Josephson array at offset charge 1/2 on the ruby lattice: moment bootstrap

On the infinite ruby lattice (the 3.4.6.4 tiling), each site has a phase θ and an integer charge n = −i∂/∂θ. A site has 2 hexagon bonds and 2 triangle bonds. With ν = n − 1/2 and θ_ij = θ_i − θ_j,
H = ½ Σ ν_i² − ¼ Σ_hexagon cos θ_ij − ¼ Σ_triangle cos θ_ij.
Bound the ground-state energy per site, e.

Bounds and proved ranges are rounded outwards (lower ends down, upper ends up). Gaps come from the rounded bounds.

A first lower bound is an uncertainty relation. Let C + iS = ¼ Σ_hexagon exp i(θ − θ_j) + ¼ Σ_triangle exp i(θ − θ_j) around a site, so that C² + S² ≤ 1. For A = ν − i(0.6)S, A†A ≥ 0 reads ν² ≥ 0.6C − 0.36S². A site's energy is at least ½ν² − ½C ≥ 0.18C² − 0.2C − 0.18, so e ≥ −53/225. Using instead ν² ≥ 1/4 and C ≤ 1 gives −3/8.

Trial states give the upper bounds −0.0653 from a mean-field product with ⟨n⟩ = 0.50 and |⟨exp iθ⟩| = 0.70; −0.0725 from a product of clusters of 3 sites.

The bootstrap works with the moments of a large periodic lattice's ground state, which stays a ground state when averaged over the space group, complex conjugation, the global phase and (θ, ν) → (−θ, −ν). Let 1 be a neighbour of site 0 across a hexagon bond and 2 be a neighbour across a triangle bond, with a prime for another such neighbour, and average over the choices. Products are Weyl-ordered. Then
e = ½⟨ν²⟩ − ¼⟨cos(θ₀ − θ₁)⟩ − ¼⟨cos(θ₀ − θ₂)⟩.
Minimizing this under constraints that the ground state obeys gives a lower bound. For any operators O, the matrix ⟨O†O′⟩ is positive (positivity), and ⟨[H, O]⟩ = 0 (stationarity). As no O can lower the energy, the matrix G(O, O′) = ½⟨O†[H, O′] + O′†[H, O]⟩ is positive too (stability). For example,
⟨[H, ν₀ exp i(θ₀ − θ₁)]⟩ = −1/8 − (1/8)⟨cos(θ₁ − θ₁′)⟩ − ¼⟨cos(θ₁ − θ₂)⟩ − ⟨ν₀ν₁ cos(θ₀ − θ₁)⟩ + ⟨ν₀² cos(θ₀ − θ₁)⟩ + (1/8)⟨cos(2θ₀ − 2θ₁)⟩ + (1/8)⟨cos(2θ₀ − θ₁ − θ₁′)⟩ + ¼⟨cos(2θ₀ − θ₁ − θ₂)⟩ = 0
⟨[H, ν₀ exp i(θ₀ − θ₂)]⟩ = −1/8 − ¼⟨cos(θ₁ − θ₂)⟩ − (1/8)⟨cos(θ₂ − θ₂′)⟩ − ⟨ν₀ν₂ cos(θ₀ − θ₂)⟩ + ⟨ν₀² cos(θ₀ − θ₂)⟩ + (1/8)⟨cos(2θ₀ − 2θ₂)⟩ + ¼⟨cos(2θ₀ − θ₁ − θ₂)⟩ + (1/8)⟨cos(2θ₀ − θ₂ − θ₂′)⟩ = 0
G(ν, ν) = ¼⟨cos(θ₀ − θ₁)⟩ + ¼⟨cos(θ₀ − θ₂)⟩
G(exp(iθ), exp(iθ)) = 1/2
G(ν exp(iθ), ν exp(iθ)) = 1/8 + (3/2)⟨ν²⟩ + ¼⟨cos(θ₀ − θ₁)⟩ + ¼⟨cos(θ₀ − θ₂)⟩
G(exp(iθ), ν exp(iθ)) = 1/4 + ⟨ν²⟩

The first rung is positivity for the operators 1, ν₀, and ν_j and exp ±iθ_0j for the 4 neighbours j of site 0. Later rungs add stationarity and stability, which grow with the moments in use, and these groups of operators (not counting any that the first rung has):
phases (25 operators): exp iθ within three steps
far (30 operators): ν and exp iθ_ij on bonds with an end within one step
two-step (28 operators): exp iθ_ik for two-step paths ijk that contain site 0
doubles (44 operators): exp 2iθ_ij on bonds at site 0, and exp ±i(θ_ji + θ_jk) for paths ijk that contain site 0
kicks (26 operators): exp iθ_i times 1, ν_i, ν_j or exp iθ_ij on the same bonds
currents (16 operators): ν_i exp ±iθ_ij there
integers: ⟨O†N(N − 1)O′⟩ is positive for phase factors O, as N = n₀ or n₀ + n_j is a whole number
Each dual certificate is checked in interval arithmetic. Its residual is controlled by a priori bounds from ⟨ν²⟩ ≤ 1.3, which holds because e is at most the energy of n = 0.

Each row keeps the earlier constraints. Where there was a choice, the first column shows the gap that each candidate would leave, and the best was taken. Gaps to −0.0725 are relative to the best trial state's gain over the state n = 0, which is 1/8 + 0.0725 = 0.1975.
gap if added | added | moments | largest matrix | e ≥ | gap | seconds (other candidates excluded)
– | first rung | 17 | 14 | −0.1840 | 56% | 0.01
phases 56%, far 51%, two-step 46%, doubles 37%, kicks 33%, currents 33%, integers 55%, stationarity 56%, stability 56% | kicks | 60 | 26 | −0.1370 | 33% | 0.02
phases 29%, far 31%, two-step 31%, doubles 33%, currents 33%, integers 30%, stationarity 32%, stability 32% | phases | 132 | 46 | −0.1304 | 29% | 0.06
far 29%, two-step 29%, doubles 29%, currents 29%, integers 26%, stationarity 29%, stability 29% | integers | 197 | 46 | −0.1231 | 26% | 0.1
far 26%, two-step 26%, doubles 26%, currents 18%, stationarity 23%, stability 23% | currents | 201 | 46 | −0.1088 | 18% | 0.1
far 18%, two-step 17%, doubles 18%, stationarity 18%, stability 18% | two-step | 458 | 58 | −0.1060 | 17% | 0.3
far 17%, doubles 16%, stationarity 17%, stability 17% | doubles | 743 | 102 | −0.1042 | 16% | 0.9
far 16%, stationarity 16%, stability 16% | stationarity | 743 | 102 | −0.1034 | 16% | 0.9
far 15%, stability 15% | far | 956 | 130 | −0.1025 | 15% | 1
– | stability | 1590 | 130 | −0.1015 | 15% | 5
The last rung has 153 stationarity equations. Its gap is 20% without integers, 19% without currents, 16% without doubles and still 15% without any one of far, two-step, stability, stationarity, kicks or phases.

Some optimal moments of the first and last rungs follow. They are uncertified, and quantities at an optimum use their unrounded values. Extremizing a moment on the last rung, with the energy held below the best trial state's, proves a range for it. A dash marks a first-rung moment that isn't in e, or a range that wasn't calculated.
moment | first rung | last rung | proved range
⟨ν²⟩ | 0.20 | 0.34 | 0.29 to 0.45
⟨cos(θ₀ − θ₁)⟩ | 0.58 | 0.54 | 0.37 to 0.61
⟨cos(θ₀ − θ₂)⟩ | 0.56 | 0.55 | 0.38 to 0.61
⟨ν₀ν₁⟩ | – | −0.056 | –
⟨cos(2θ₀ − 2θ₁)⟩ | – | 0.077 | –
At the last optimum, G(exp(iθ), ν exp(iθ))² ≤ G(exp(iθ), exp(iθ)) G(ν exp(iθ), ν exp(iθ)) reads 0.593² ≤ 0.500 × 0.913. In all, −0.1015 ≤ e ≤ −0.0725. Fitted to the last rung's moments, the operator A ≈ ν₀ − 0.29i Σ_hexagon sin θ_0j − 0.31i Σ_triangle sin θ_0j + 0.041i Σ_hexagon sin 2θ_0j + 0.061i Σ_triangle sin 2θ_0j has ⟨A†A⟩ = 0.032 before rounding, against 0.34 for its first term alone, so its square is a nearly tight constraint.

With kicks, phases, integers, currents and two-step added, at other Josephson couplings:
factor | e ≥ | trial state's e | ⟨ν²⟩
1/4 | 0.0790 | 0.0878 | 0.249 to 0.301
1/2 | 0.024 | 0.042 | 0.24 to 0.38
2 | −0.415 | −0.352 | 0.30 to 0.86
4 | −1.136 | −1.075 | 0.49 to 1.19